# Bounds from the two-particle reduced Hamiltonian: two empty orbitals and two lone pairs of the singlet [B]O with its B–O bond stretched to 1.60 Å

The singlet BHO (SMILES [B]O), with its B–O bond stretched from 1.23 to 1.60 Å. It lies along z. We keep 4 electrons in 4 localized RHF/6-31G* orbitals, and freeze the other 10. Filled in the mean field: 1 = py(O), 2 = s(B). Empty: 3 = px(B), 4 = py(B).

H = Σ h_pq E_pq + ½ Σ (pq|rs) (E_pq E_rs − δ_qr E_ps), where E_pq = a†_p↑ a_q↑ + a†_p↓ a_q↓. It is defined by these rounded integrals, in units of 5 millihartree, with h_pq = h_qp and (pq|rs) = (qp|rs) = (rs|pq). Any others are zero.
h11 = −342, h22 = −293, h33 = −263, h44 = −259, h14 = 9
(11|11) = 140, (11|22) = 52, (11|33) = 64, (11|44) = 67, (22|22) = 101, (22|33) = 90, (22|44) = 90, (33|33) = 94, (33|44) = 85, (44|44) = 94
(12|12) = 1, (13|13) = 1, (14|14) = 10, (23|23) = 17, (24|24) = 17, (34|34) = 5
(11|14) = −23, (22|14) = 9, (33|14) = 5, (44|14) = 6
(12|24) = 4, (13|34) = 1

Proved bounds are rounded outwards, and the gaps between them come from the printed numbers. Means, estimates and other approximate numbers below are rounded one at a time, so a list of them can miss its exact total in the last digit, and one that shows as zero may just be small. The bounds and gains that are used to compare choices come from unrounded coefficients, so a proof with rounded ones can differ from them. Choices that are combined are tuned again together, so their gains do not simply add.

The aim is to bound the lowest energy E of 4 electrons from below, with a proof that diagonalizes only a two-particle matrix.

## A trial state

H is small enough to diagonalize numerically, so we use the ground state and its energy to choose a short trial state, allowing up to nine configurations and 36 determinants in all. For an upper bound, mix these configurations, where |2200⟩ means a†_1↑ a†_1↓ a†_2↑ a†_2↓ acting on the vacuum, and so on:
φ1 = |2200⟩
φ2 = |2020⟩
φ3 = |2002⟩
φ4 = |0202⟩
The determinant |2200⟩ has the energy −2·342 − 2·293 + 140 + 101 + 4·52 − 2·1 = −823. By the Slater–Condon rules, the lower triangle of ⟨φi|H + 823|φj⟩ is
φ1: 0
φ2: 17, 101
φ3: 17, 5, 103
φ4: 10, 0, 1, 240
Take ψ = 20 φ1 − 3 φ2 − 3 φ3 − φ4. Then ⟨ψ|H + 823|ψ⟩ = −2308 and ⟨ψ|ψ⟩ = 419, so E ≤ −823 − 2308/419 ≤ −828.50.

## Putting every pair in the lowest pair state

Each of N particles belongs to N − 1 pairs, so H is the sum over all pairs of M/(N − 1), where M = h(1) + h(2) + (N − 1) v(1, 2) is Coleman's reduced Hamiltonian for two particles, and v is the repulsion. If M's lowest eigenvalue is m, then M − m is a sum of projectors on pair states, each of which contributes the square of an operator that removes a pair. There are N(N − 1)/2 pairs, so E ≥ N m/2.

Write s12 for the singlet pair state of orbitals 1 and 2, t12 for their triplets, and so on. The diagonal of M is 2 h_pp + (N − 1)(pp|pp) for s_pp, and h_pp + h_qq + (N − 1)((pp|qq) ± (pq|pq)) for s_pq and t_pq. All eigenvalues below include the off-diagonal elements too, and were bounded in exact arithmetic.

With N = 4 electrons, the diagonal is
s11 −264, s12 −476, s13 −410, s14 −370, s22 −283, s23 −235, s24 −231, s33 −244, s34 −252, s44 −236
t12 −482, t13 −416, t14 −430, t23 −337, t24 −333, t34 −282
Its lowest singlet and triplet eigenvalues are at least −485.07 and −485.78, so E ≥ −2·485.78 = −971.56.

The same can be done with the 4 holes. The completely filled state has the energy −195. Holes repel each other as electrons do, and their one-particle matrix is minus the Fock matrix of that state, h′_pq = −h_pq − Σ_r (2 (pq|rr) − (pr|rq)):
h′11 = −152, h′22 = −237, h′33 = −286, h′44 = −287, h′14 = −15

With N = 4 holes, the diagonal is
s11 116, s12 −230, s13 −243, s14 −208, s22 −171, s23 −202, s24 −203, s33 −290, s34 −303, s44 −292
t12 −236, t13 −249, t14 −268, t23 −304, t24 −305, t34 −333
Its lowest singlet and triplet eigenvalues are at least −314.29 and −333.11, so E ≥ −195 − 2·333.11 = −861.22.

Holes do better, so go on with holes. The bound is still about 32.7 below the upper bound.

## Limits on how the pairs can be distributed

From now on let s12 and t12 also stand for the mean numbers of hole pairs in those states, and n1 for the mean number of holes in orbital 1. Counting pairs gives 3 n1 = 2 s11 + Σ_q (s1q + t1q), over q ≠ 1. The bound lets all 6 pairs sit in one state, which fermions can't do. None of these quantities can be negative:
- 3 − Σ s, summed over all singlet states, which is half the excess of the total spin squared over its least value.
- 1 − n_p + s_pp, 2 − n_p − n_q + 2 s_pq and 6 − 3 n_p − 3 n_q + 2 t_pq, from squaring the operators that add a pair of holes (the D condition).
- n_p − 2 s_pp, n_p + s_pq − t_pq and 3 n_p − 3 s_pq − t_pq, from squaring the operators that flip a spin in p, or move a particle from p to q without or with a spin matrix (the G condition).
Subtracting any positive multiples of them from H only lowers it, and changes only the diagonal of M and a constant. Subtracting x s_pq or x t_pq lowers that element by 3x, and subtracting x n_p lowers each element by x for each of its particles in p.

Optimizing all 45 quantities together shows that they could raise the bound to about −833.90 (computed, not proved), and we look for a short proof that comes close to that. We add a few quantities at a time, and stop when the rest would close little of the gap to the upper bound.

## Round 1

The bound so far would be reached by about these numbers of pairs, after sharing out any under 0.1 among the rest:
t34 = 6
They imply n ≈ (0.00, 0.00, 2.00, 2.00), against (0.00, 0.09, 1.96, 1.95) in ψ. By itself a quantity can help only if it is negative for these numbers, and it can be used most heavily if it is nearly zero in ψ. Each table has a selection of the quantities not yet subtracted. Of those that are clearly negative, it has up to seven that are most negative compared with their effect on M, and any with Σ s. Of those that are clearly positive, it has the one that is smallest in ψ. The last column is what each quantity would add alone, with the best multiples (computed, not proved).

| quantity | for these numbers | in ψ | gain |
| --- | --- | --- | --- |
| 3 − Σ s | 3.00 | 0.00 | 0.0 |
| 1 − n3 + s33 | −1.00 | 0.02 | 12.5 |
| 1 − n4 + s44 | −1.00 | 0.02 | 10.6 |
| 2 − n3 − n4 + 2 s34 | −2.00 | 0.00 | 10.0 |
| n3 + s34 − t34 | −4.00 | 0.05 | 20.0 |
| n4 + s34 − t34 | −4.00 | 0.04 | 20.0 |

Optimizing these together, and leaving out those that add little, leads us to subtract
3.9(3 − Σ s) + 8.4(1 − n4 + s44) + 6.9(n3 + s34 − t34)

This leaves the constant 20.1 to pay, and the diagonal of M becomes
s11 127.7, s12 −218.3, s13 −238.2, s14 −187.9, s22 −159.3, s23 −197.2, s24 −182.9, s33 −292.1, s34 −310.5, s44 −288.7
t12 −236, t13 −255.9, t14 −259.6, t23 −310.9, t24 −296.6, t34 −310.8
Its lowest singlet and triplet eigenvalues are at least −311.02 and −310.97, so E ≥ −195 − 2·311.02 − 20.1 = −837.14.

## Round 2

The bound so far would be reached by about these numbers of pairs, after sharing out any under 0.1 among the rest:
s22 = 0.39, s33 = 1.16, s34 = 0.8, s44 = 0.65, t23 = 0.15, t34 = 2.85
They imply n ≈ (0.00, 0.31, 2.04, 1.65).

| quantity | for these numbers | in ψ | gain |
| --- | --- | --- | --- |
| n2 − 2 s22 | −0.47 | 0.00 | 2.5 |
| n3 − 2 s33 | −0.28 | 0.00 | 0.0 |
| n4 − 2 s44 | 0.35 | 0.00 | 0.0 |
| 2 − n2 − n3 + 2 s23 | −0.35 | 0.00 | 0.2 |
| 6 − 3 n2 − 3 n3 + 2 t23 | −0.75 | 0.00 | 0.1 |
| 2 − n3 − n4 + 2 s34 | −0.09 | 0.00 | 0.0 |
| n4 + s34 − t34 | −0.40 | 0.04 | 0.1 |
| 3 n4 − 3 s34 − t34 | −0.30 | 0.13 | 0.7 |

Optimizing these together with the ones subtracted earlier, and leaving out those that add little, leads us to subtract, in all,
6.6(n2 − 2 s22) + (n4 − 2 s44) + 7.3(n3 + s34 − t34) + 2.3(3 n4 − 3 s34 − t34)

This leaves the constant 0 to pay, and the diagonal of M becomes
s11 116, s12 −236.6, s13 −250.3, s14 −215.9, s22 −144.6, s23 −215.9, s24 −217.5, s33 −304.6, s34 −319.4, s44 −301.8
t12 −242.6, t13 −256.3, t14 −275.9, t23 −317.9, t24 −319.5, t34 −319.4
Its lowest singlet and triplet eigenvalues are at least −319.54 and −319.55, so E ≥ −195 − 2·319.55 = −834.1.

## Where the slack is

As we saw, all the quantities together give about −833.90. They only change the diagonal of M. The full D, Q and G conditions, whose squares also mix different orbitals, would give about −828.71 with the same limit on the spin (both computed, not proved).

The lower bound is at most 5.60 below the upper bound. Evaluating each nonnegative part in ψ shows where that slack lies.

| part | slack |
| --- | --- |
| 6.6(n2 − 2 s22) | 0.00 |
| (n4 − 2 s44) | 0.00 |
| 7.3(n3 + s34 − t34) | 0.35 |
| 2.3(3 n4 − 3 s34 − t34) | 0.30 |
| the pairs above the lowest eigenvalue of M | 4.95 |

## Result

So −834.10 ≤ E ≤ −828.50 is proved for this Hamiltonian. The window is 5.60 wide (about 28 millihartree). Diagonalizing in floating point gives E ≈ −828.58, which isn't part of the proof.

# The same method for two empty orbitals and two lone pairs of the singlet [B]O with its B–O bond stretched to 2.70 Å

The singlet BHO (SMILES [B]O), with its B–O bond stretched from 1.23 to 2.70 Å. It lies along z. We keep 4 electrons in 4 localized RHF/6-31G* orbitals, and freeze the other 10. Filled in the mean field: 1 = py(O), 2 = s(B). Empty: 3 = px(B), 4 = py(B).

H = Σ h_pq E_pq + ½ Σ (pq|rs) (E_pq E_rs − δ_qr E_ps), where E_pq = a†_p↑ a_q↑ + a†_p↓ a_q↓. It is defined by these rounded integrals, in units of 5 millihartree, with h_pq = h_qp and (pq|rs) = (qp|rs) = (rs|pq). Any others are zero.
h11 = −274, h22 = −300, h33 = −254, h44 = −251, h14 = 5
(11|11) = 139, (11|22) = 38, (11|33) = 42, (11|44) = 43, (22|22) = 100, (22|33) = 92, (22|44) = 92, (33|33) = 93, (33|44) = 83, (44|44) = 93
(12|12) = 1, (14|14) = 6, (23|23) = 19, (24|24) = 19, (34|34) = 5
(11|14) = −20, (22|14) = 9, (33|14) = 7, (44|14) = 8
(12|24) = 3, (13|34) = 1

The aim is to bound the lowest energy E of 4 electrons from below, with a proof that diagonalizes only a two-particle matrix.

## A trial state

H is small enough to diagonalize numerically, so we use the ground state and its energy to choose a short trial state, allowing up to nine configurations and 36 determinants in all. For an upper bound, mix these configurations, where |2200⟩ means a†_1↑ a†_1↓ a†_2↑ a†_2↓ acting on the vacuum, and so on:
φ1 = |2200⟩
φ2 = |2002⟩
φ3 = |2020⟩
The determinant |2200⟩ has the energy −2·274 − 2·300 + 139 + 100 + 4·38 − 2·1 = −759. By the Slater–Condon rules, the lower triangle of ⟨φi|H + 759|φj⟩ is
φ1: 0
φ2: 19, 101
φ3: 19, 5, 103
Take ψ = 20 φ1 − 3 φ2 − 3 φ3. Then ⟨ψ|H + 759|ψ⟩ = −2634 and ⟨ψ|ψ⟩ = 418, so E ≤ −759 − 2634/418 ≤ −765.30.

## Putting every pair in the lowest pair state

All eigenvalues below include the off-diagonal elements too, and were bounded in exact arithmetic.

With N = 4 electrons, the diagonal is
s11 −131, s12 −457, s13 −402, s14 −378, s22 −300, s23 −221, s24 −218, s33 −229, s34 −241, s44 −223
t12 −463, t13 −402, t14 −414, t23 −335, t24 −332, t34 −271
Its lowest singlet and triplet eigenvalues are at least −463.84 and −466.93, so E ≥ −2·466.93 = −933.86.

The same can be done with the 4 holes. The completely filled state has the energy −273. Holes repel each other as electrons do, and their one-particle matrix is minus the Fock matrix of that state, h′_pq = −h_pq − Σ_r (2 (pq|rr) − (pr|rq)):
h′11 = −104, h′22 = −205, h′33 = −249, h′44 = −248, h′14 = −21

With N = 4 holes, the diagonal is
s11 209, s12 −192, s13 −227, s14 −205, s22 −110, s23 −121, s24 −120, s33 −219, s34 −233, s44 −217
t12 −198, t13 −227, t14 −241, t23 −235, t24 −234, t34 −263
Its lowest singlet and triplet eigenvalues are at least −249.87 and −263.25, so E ≥ −273 − 2·263.25 = −799.5.

Holes do better, so go on with holes. The bound is still about 34.2 below the upper bound.

## Limits on how the pairs can be distributed

From now on let s12 and t12 also stand for the mean numbers of hole pairs in those states, and n1 for the mean number of holes in orbital 1. Counting pairs gives 3 n1 = 2 s11 + Σ_q (s1q + t1q), over q ≠ 1. None of these quantities can be negative:
- 3 − Σ s, summed over all singlet states, which is half the excess of the total spin squared over its least value.
- 1 − n_p + s_pp, 2 − n_p − n_q + 2 s_pq and 6 − 3 n_p − 3 n_q + 2 t_pq, from squaring the operators that add a pair of holes (the D condition).
- n_p − 2 s_pp, n_p + s_pq − t_pq and 3 n_p − 3 s_pq − t_pq, from squaring the operators that flip a spin in p, or move a particle from p to q without or with a spin matrix (the G condition).
Subtracting x s_pq or x t_pq lowers that element by 3x, and subtracting x n_p lowers each element by x for each of its particles in p.

Optimizing all 45 quantities together shows that they could raise the bound to about −770.90 (computed, not proved), and we look for a short proof that comes close to that.

## Round 1

The bound so far would be reached by about these numbers of pairs, after sharing out any under 0.1 among the rest:
t34 = 6
They imply n ≈ (0.00, 0.00, 2.00, 2.00), against (0.00, 0.09, 1.96, 1.96) in ψ. The last column is what each quantity would add alone, with the best multiples (computed, not proved).

| quantity | for these numbers | in ψ | gain |
| --- | --- | --- | --- |
| 3 − Σ s | 3.00 | 0.00 | 0.0 |
| 1 − n3 + s33 | −1.00 | 0.02 | 8.9 |
| 1 − n4 + s44 | −1.00 | 0.02 | 9.1 |
| 2 − n3 − n4 + 2 s34 | −2.00 | 0.00 | 9.9 |
| n3 + s34 − t34 | −4.00 | 0.04 | 17.7 |
| n4 + s34 − t34 | −4.00 | 0.04 | 18.1 |

Optimizing these together, and leaving out those that add little, leads us to subtract
0.2(3 − Σ s) + 2.3(n3 + s34 − t34) + 2.8(n4 + s34 − t34)

This leaves the constant 0.6 to pay, and the diagonal of M becomes
s11 209.6, s12 −191.4, s13 −228.7, s14 −207.2, s22 −109.4, s23 −122.7, s24 −122.2, s33 −223, s34 −252.8, s44 −222
t12 −198, t13 −229.3, t14 −243.8, t23 −237.3, t24 −236.8, t34 −252.8
Its lowest singlet and triplet eigenvalues are at least −253.17 and −253.18, so E ≥ −273 − 2·253.18 − 0.6 = −779.96.

## Round 2

The bound so far would be reached by about these numbers of pairs, after sharing out any under 0.1 among the rest:
s22 = 0.44, s33 = 0.71, s34 = 1.13, s44 = 0.73, t34 = 2.99
They imply n ≈ (0.00, 0.29, 1.85, 1.86).

| quantity | for these numbers | in ψ | gain |
| --- | --- | --- | --- |
| n2 − 2 s22 | −0.59 | 0.00 | 0.2 |
| 1 − n3 + s33 | −0.14 | 0.02 | 0.6 |
| n3 − 2 s33 | 0.43 | 0.00 | 0.0 |
| 1 − n4 + s44 | −0.13 | 0.02 | 0.4 |
| 6 − 3 n2 − 3 n3 + 2 t23 | −0.42 | 0.00 | 0.2 |
| 6 − 3 n2 − 3 n4 + 2 t24 | −0.46 | 0.00 | 0.2 |
| 3 n3 − 3 s34 − t34 | −0.84 | 0.13 | 0.8 |
| 3 n4 − 3 s34 − t34 | −0.80 | 0.13 | 0.8 |

Optimizing these together with the ones subtracted earlier, and leaving out those that add little, leads us to subtract, in all,
13(n2 − 2 s22) + 3.5(1 − n3 + s33) + 3(1 − n4 + s44) + 2.4(n3 + s34 − t34) + 2.6(n4 + s34 − t34)

This leaves the constant 6.5 to pay, and the diagonal of M becomes
s11 209, s12 −205, s13 −225.9, s14 −204.6, s22 −58, s23 −132.9, s24 −132.6, s33 −227.3, s34 −246.5, s44 −225.2
t12 −211, t13 −225.9, t14 −240.6, t23 −246.9, t24 −246.6, t34 −246.5
Its lowest singlet and triplet eigenvalues are at least −246.93 and −246.93, so E ≥ −273 − 2·246.93 − 6.5 = −773.36.

## Round 3

This round allows every quantity subtracted earlier, including any since left out. With those, the best bound would be reached by about these numbers of pairs, after sharing out any under 0.1 among the rest:
s14 = 0.11, s22 = 0.24, s33 = 0.73, s34 = 0.73, s44 = 0.74, t23 = 0.51, t24 = 0.46, t34 = 2.48
They imply n ≈ (0.04, 0.48, 1.73, 1.75).

| quantity | for these numbers | in ψ | gain |
| --- | --- | --- | --- |
| n3 − 2 s33 | 0.27 | 0.00 | 0.0 |
| 3 n1 − 3 s14 − t14 | −0.22 | 0.00 | 0.1 |
| 2 − n2 − n3 + 2 s23 | −0.21 | 0.00 | 0.9 |
| 2 − n2 − n4 + 2 s24 | −0.24 | 0.00 | 0.9 |

Optimizing these together with the ones subtracted earlier, and leaving out those that add little, leads us to subtract, in all,
17.4(n2 − 2 s22) + 5(1 − n3 + s33) + 4.3(1 − n4 + s44) + 1.4(3 n1 − 3 s14 − t14) + 7.8(2 − n2 − n3 + 2 s23) + 2.9(2 − n2 − n4 + 2 s24) + 5(n3 + s34 − t34)

This leaves the constant 30.7 to pay, and the diagonal of M becomes
s11 200.6, s12 −202.9, s13 −223.4, s14 −189.4, s22 −19, s23 −166.7, s24 −136.9, s33 −218.4, s34 −233, s44 −215.5
t12 −208.9, t13 −223.4, t14 −233.8, t23 −233.9, t24 −233.5, t34 −233
Its lowest singlet and triplet eigenvalues are at least −233.88 and −233.9, so E ≥ −273 − 2·233.9 − 30.7 = −771.5.

## Where the slack is

As we saw, all the quantities together give about −770.90. They only change the diagonal of M. The full D, Q and G conditions, whose squares also mix different orbitals, would give about −765.93 with the same limit on the spin (both computed, not proved).

The lower bound is at most 6.20 below the upper bound.

| part | slack |
| --- | --- |
| 17.4(n2 − 2 s22) | 0.00 |
| 5(1 − n3 + s33) | 0.11 |
| 4.3(1 − n4 + s44) | 0.09 |
| 1.4(3 n1 − 3 s14 − t14) | 0.00 |
| 7.8(2 − n2 − n3 + 2 s23) | 0.00 |
| 2.9(2 − n2 − n4 + 2 s24) | 0.00 |
| 5(n3 + s34 − t34) | 0.22 |
| the pairs above the lowest eigenvalue of M | 5.78 |

## Result

So −771.50 ≤ E ≤ −765.30 is proved for this Hamiltonian. The window is 6.20 wide (about 31 millihartree). Diagonalizing in floating point gives E ≈ −765.59, which isn't part of the proof.

# The same method for 4 electrons in 4 orbitals of isodiazene with its N1–H4 bond stretched to 2.45 Å

Isodiazene (H₂N₂, SMILES [NH2+]=[N-], with its heavy atoms numbered from the left), with its N1–H4 bond stretched from 1.06 to 2.45 Å. Bond lengths in Å: N1–N2 1.19; N1–H3 1.06. We keep 4 electrons in 4 localized RHF/6-31G orbitals, and freeze the other 12. Filled in the mean field: 1 = σ(H3–N1–H4), 2 = π(N1–N2). Empty: 3 = π*(N1–N2), 4 = σ*(N2–N1–H4).

H = Σ h_pq E_pq + ½ Σ (pq|rs) (E_pq E_rs − δ_qr E_ps), where E_pq = a†_p↑ a_q↑ + a†_p↓ a_q↓. It is defined by these rounded integrals, in units of 10 millihartree, with h_pq = h_qp and (pq|rs) = (qp|rs) = (rs|pq). Any others are zero.
h11 = −214, h22 = −200, h33 = −154, h44 = −138, h14 = −27, h23 = −25
(11|11) = 56, (11|22) = 44, (11|33) = 40, (11|44) = 37, (22|22) = 55, (22|33) = 54, (22|44) = 39, (33|33) = 60, (33|44) = 41, (44|44) = 43
(12|12) = 2, (13|13) = 1, (14|14) = 7, (23|23) = 17, (24|24) = 1, (34|34) = 2
(11|14) = 11, (11|23) = 11, (22|14) = 9, (22|23) = 5, (33|14) = 6, (33|23) = −4, (44|14) = 1, (44|23) = 1
(12|13) = 1, (12|34) = 1, (13|24) = 1, (14|23) = 5

The aim is to bound the lowest energy E of 4 electrons from below, with a proof that diagonalizes only a two-particle matrix.

## A trial state

H is small enough to diagonalize numerically, so we use the ground state and its energy to choose a short trial state, allowing up to nine configurations and 36 determinants in all. For an upper bound, mix these configurations, where |↑20↓⟩ means a†_1↑ a†_2↑ a†_2↓ a†_4↓ acting on the vacuum, and so on:
φ1 = |2200⟩
φ2 = |2020⟩
φ3 = |↑↑↓↓⟩ − 2|↑↓↑↓⟩ + |↑↓↓↑⟩ + |↓↑↑↓⟩ − 2|↓↑↓↑⟩ + |↓↓↑↑⟩
φ4 = |0202⟩
φ5 = |↑20↓⟩ − |↓20↑⟩
φ6 = |2↑↓0⟩ − |2↓↑0⟩
The determinant |2200⟩ has the energy −2·214 − 2·200 + 56 + 55 + 4·44 − 2·2 = −545. By the Slater–Condon rules, the lower triangle of ⟨φi|H + 545|φj⟩ is
φ1: 0
φ2: 17, 83
φ3: 30, 24, 1272
φ4: 7, 0, 24, 121
φ5: 4, 0, −54, −16, 110
φ6: 2, −16, −6, 0, 18, 110
Take ψ = 50 φ1 − 10 φ2 − φ3 − 3 φ4 − 2 φ5 − 2 φ6. Then ⟨ψ|H + 545|ψ⟩ = −12063 and ⟨ψ|ψ⟩ = 2637, so E ≤ −545 − 12063/2637 ≤ −549.57.

## Putting every pair in the lowest pair state

All eigenvalues below include the off-diagonal elements too, and were bounded in exact arithmetic.

With N = 4 electrons, the diagonal is
s11 −260, s12 −276, s13 −245, s14 −220, s22 −235, s23 −141, s24 −218, s33 −128, s34 −163, s44 −147
t12 −288, t13 −251, t14 −262, t23 −243, t24 −224, t34 −175
Its lowest singlet and triplet eigenvalues are at least −282.89 and −290.18, so E ≥ −2·290.18 = −580.36.

The same can be done with the 4 holes. The completely filled state has the energy −238. Holes repel each other as electrons do, and their one-particle matrix is minus the Fock matrix of that state, h′_pq = −h_pq − Σ_r (2 (pq|rr) − (pr|rq)):
h′11 = −74, h′22 = −109, h′33 = −156, h′44 = −129, h′14 = −15, h′23 = 1

With N = 4 holes, the diagonal is
s11 20, s12 −45, s13 −107, s14 −71, s22 −53, s23 −52, s24 −118, s33 −132, s34 −156, s44 −129
t12 −57, t13 −113, t14 −113, t23 −154, t24 −124, t34 −168
Its lowest singlet and triplet eigenvalues are at least −162.89 and −169.47, so E ≥ −238 − 2·169.47 = −576.94.

Holes do better, so go on with holes. The bound is still about 27.4 below the upper bound.

## Limits on how the pairs can be distributed

From now on let s12 and t12 also stand for the mean numbers of hole pairs in those states, and n1 for the mean number of holes in orbital 1. Counting pairs gives 3 n1 = 2 s11 + Σ_q (s1q + t1q), over q ≠ 1. None of these quantities can be negative:
- 3 − Σ s, summed over all singlet states, which is half the excess of the total spin squared over its least value.
- 1 − n_p + s_pp, 2 − n_p − n_q + 2 s_pq and 6 − 3 n_p − 3 n_q + 2 t_pq, from squaring the operators that add a pair of holes (the D condition).
- n_p − 2 s_pp, n_p + s_pq − t_pq and 3 n_p − 3 s_pq − t_pq, from squaring the operators that flip a spin in p, or move a particle from p to q without or with a spin matrix (the G condition).
Subtracting x s_pq or x t_pq lowers that element by 3x, and subtracting x n_p lowers each element by x for each of its particles in p.

Optimizing all 45 quantities together shows that they could raise the bound to about −561.97 (computed, not proved), and we look for a short proof that comes close to that.

## Round 1

The bound so far would be reached by about these numbers of pairs, after sharing out any under 0.1 among the rest:
t34 = 6
They imply n ≈ (0.00, 0.00, 2.00, 2.00), against (0.01, 0.08, 1.92, 1.99) in ψ. The last column is what each quantity would add alone, with the best multiples (computed, not proved).

| quantity | for these numbers | in ψ | gain |
| --- | --- | --- | --- |
| 3 − Σ s | 3.00 | 0.00 | 0.0 |
| 1 − n3 + s33 | −1.00 | 0.04 | 3.8 |
| 1 − n4 + s44 | −1.00 | 0.00 | 6.3 |
| 2 − n3 − n4 + 2 s34 | −2.00 | 0.01 | 3.4 |
| n3 + s34 − t34 | −4.00 | 0.02 | 6.9 |
| n4 + s34 − t34 | −4.00 | 0.09 | 6.9 |

Optimizing these together, and leaving out those that add little, leads us to subtract
3.2(3 − Σ s) + 9.1(1 − n4 + s44) + 3.4(n4 + s34 − t34)

This leaves the constant 18.7 to pay, and the diagonal of M becomes
s11 29.6, s12 −35.4, s13 −97.4, s14 −55.7, s22 −43.4, s23 −42.4, s24 −102.7, s33 −122.4, s34 −150.9, s44 −135.3
t12 −57, t13 −113, t14 −107.3, t23 −154, t24 −118.3, t34 −152.1
Its lowest singlet and triplet eigenvalues are at least −154.03 and −154, so E ≥ −238 − 2·154.03 − 18.7 = −564.76.

## Round 2

The bound so far would be reached by about these numbers of pairs, after sharing out any under 0.1 among the rest:
s22 = 0.35, s33 = 1.39, s34 = 1.02, s44 = 0.2, t23 = 0.79, t34 = 2.25
They imply n ≈ (0.00, 0.50, 2.28, 1.22).

| quantity | for these numbers | in ψ | gain |
| --- | --- | --- | --- |
| n3 − 2 s33 | −0.50 | 0.01 | 0.7 |
| 2 − n1 − n3 + 2 s13 | −0.28 | 0.08 | 0.7 |
| 6 − 3 n1 − 3 n3 + 2 t13 | −0.84 | 0.25 | 0.9 |
| 2 − n2 − n3 + 2 s23 | −0.78 | 0.01 | 1.3 |
| 6 − 3 n2 − 3 n3 + 2 t23 | −0.75 | 0.00 | 1.2 |
| n2 + s23 − t23 | −0.29 | 0.09 | 0.3 |
| n2 + s24 − t24 | 0.50 | 0.00 | 0.0 |
| 3 n4 − 3 s34 − t34 | −1.64 | 0.24 | 1.6 |

Optimizing these together with the ones subtracted earlier, and leaving out those that add little, leads us to subtract, in all,
4(3 − Σ s) + 5.1(1 − n4 + s44) + 5.4(n4 + s34 − t34) + 1.6(3 n4 − 3 s34 − t34)

This leaves the constant 17.1 to pay, and the diagonal of M becomes
s11 32, s12 −33, s13 −95, s14 −64.1, s22 −41, s23 −40, s24 −111.1, s33 −120, s34 −150.9, s44 −142.5
t12 −57, t13 −113, t14 −118.1, t23 −154, t24 −129.1, t34 −152.1
Its lowest singlet and triplet eigenvalues are at least −153.98 and −154, so E ≥ −238 − 2·154 − 17.1 = −563.1.

## Where the slack is

As we saw, all the quantities together give about −561.97. They only change the diagonal of M. The full D, Q and G conditions, whose squares also mix different orbitals, would give about −549.73 with the same limit on the spin (both computed, not proved).

The lower bound is at most 13.53 below the upper bound.

| part | slack |
| --- | --- |
| 4(3 − Σ s) | 0.00 |
| 5.1(1 − n4 + s44) | 0.02 |
| 5.4(n4 + s34 − t34) | 0.46 |
| 1.6(3 n4 − 3 s34 − t34) | 0.38 |
| the pairs above the lowest eigenvalue of M | 12.66 |
| rounding of the total and of the rows above | 0.01 |

## Result

So −563.10 ≤ E ≤ −549.57 is proved for this Hamiltonian. The window is 13.53 wide (about 135 millihartree). Diagonalizing in floating point gives E ≈ −549.64, which isn't part of the proof.